The saturation field of a spin-½ Heisenberg strip with two sites and two triangles per cell

Each cell n ∈ ℤ has spins aₙ and bₙ of length ½ (ħ = 1), and

H = H₀ − h Sᶻ_total, with H₀ = Σₙ [−aₙ·bₙ − bₙ·aₙ₊₁ − aₙ·aₙ₊₁ + aₙ·aₙ₊₂].

Bracket h_sat, the least h at which the polarized state is a ground state.

Bounds and percentage ranges are rounded outwards (lower ends down, upper ends up), but values after ≈ are rounded to the nearest. Excesses come from the printed numbers.

The polarized state has ⟨H₀⟩ = −3 × 1/4 + 1/4 = −0.5 per cell. A magnon (one spin lowered by a step) of momentum k costs an eigenvalue of h + T, where the Hermitian matrix T has

T_aa = 1 − cos k + cos 2k, T_bb = 1, T_ab = −0.5 (1 + e^(−ik)).

With u = cos k, det(h + T) = h² + 2u²h − uh + h + 2u² − 1.5u − 0.5. This is h(h + 2) at k = 0 and (h + 1)(h + 3) at k = π. Over all k, the largest root in h occurs at k ≈ 0.393π. Below it a magnon lowers the energy, so h_sat ≥ h₁ ≈ 0.54314.

For each spin let ν = ½ − Sᶻ and β = S⁺. Then, summing the quadratic form over sites, H = const + β†(h + T)β + V, with

V = Σₙ [−ν(aₙ)ν(bₙ) − ν(bₙ)ν(aₙ₊₁) − ν(aₙ)ν(aₙ₊₁) + ν(aₙ)ν(aₙ₊₂)].

Magnons attract through ν(aₙ)ν(bₙ), ν(bₙ)ν(aₙ₊₁) and ν(aₙ)ν(aₙ₊₁), so h₁ might not suffice.

N magnons that change H₀ by E prove h_sat ≥ −E/N. Each row below limits the span from the first magnon to the last, in sites ordered a₁, b₁, a₂, …, which cramps the larger N.

N | greatest span | states | momentum | mean span | h_sat ≥ | above h₁?
2 | 48 | 96 | 0.91π | 4.3 | 0.5579 | yes
3 | 24 | 552 | 0.69π | 12.6 | 0.5326 | no
4 | 16 | 1120 | 0.17π | 11.3 | 0.4487 | no
5 | 12 | 990 | 0 | 7.9 | 0.3362 | no
6 | 12 | 1584 | 0.42π | 9.2 | 0.2873 | no

The two magnons favour a₁a₂ (45%), a₁a₄ (13%) and a₁b₁ (6.7%), with the rest spread over other configurations.

From above, H is the sum of the translates of

K = −(1/2) (a₁·b₁ + a₂·b₂ + b₁·a₂ + b₂·a₃ + a₁·a₂ + a₂·a₃) + a₁·a₃ − h[(1/3) (aᶻ₁ + aᶻ₂ + aᶻ₃) + (1/2) (bᶻ₁ + bᶻ₂)],

whose polarized state lies below all its states with 1, 2, 3 and 4 magnons beyond h ≈ 1.642, 0.721, 0.460 and 0.337 respectively (no larger number needs more than the highest of these), so h_sat ≤ 1.642. Longer runs of sites, and added terms that cancel between translates, give these upper bounds:

best cluster tried of each length | equal shares | best terms added | excess over 0.5579 | time
a₁…a₃ | 1.642 | 0.806 | 44% | 0.05 s
a₁…b₃ | 1.603 | 0.789 | 41% | 0.07 s
b₁…b₄ | 1.520 | 0.770 | 38% | 0.1 s
a₁…b₄ | 0.929 | 0.770 | 38% | 0.2 s
a₁…a₅ | 0.829 | 0.672 | 20% | 1 s

So 0.5579 ≤ h_sat ≤ 0.672, which exceeds h₁ by 2.7 to 23.8%. The lower bound comes from the row with N = 2 and greatest span 48, and the upper from the row a₁…a₅, by separate certificates that are not printed.

With coupling g on aₙ·aₙ₊₂, and 2, 3 and 4 magnons kept within spans of only 32, 16 and 10 sites, which can understate or hide their binding:

g | h₁ | reached at | from 2 to 4 magnons | best upper bound on a₁…b₄
0.5 | 0.0339 | k ≈ 0.234π | no clear gain | 0.0432
1.5 | 1.3368 | k ≈ 0.435π | 1.4038 (N = 2) | 1.6827
2 | 2.2377 | k ≈ 0.454π | 2.3152 (N = 2) | 2.6361
3 | 4.1473 | k ≈ 0.471π | 4.2163 (N = 2) | 4.5891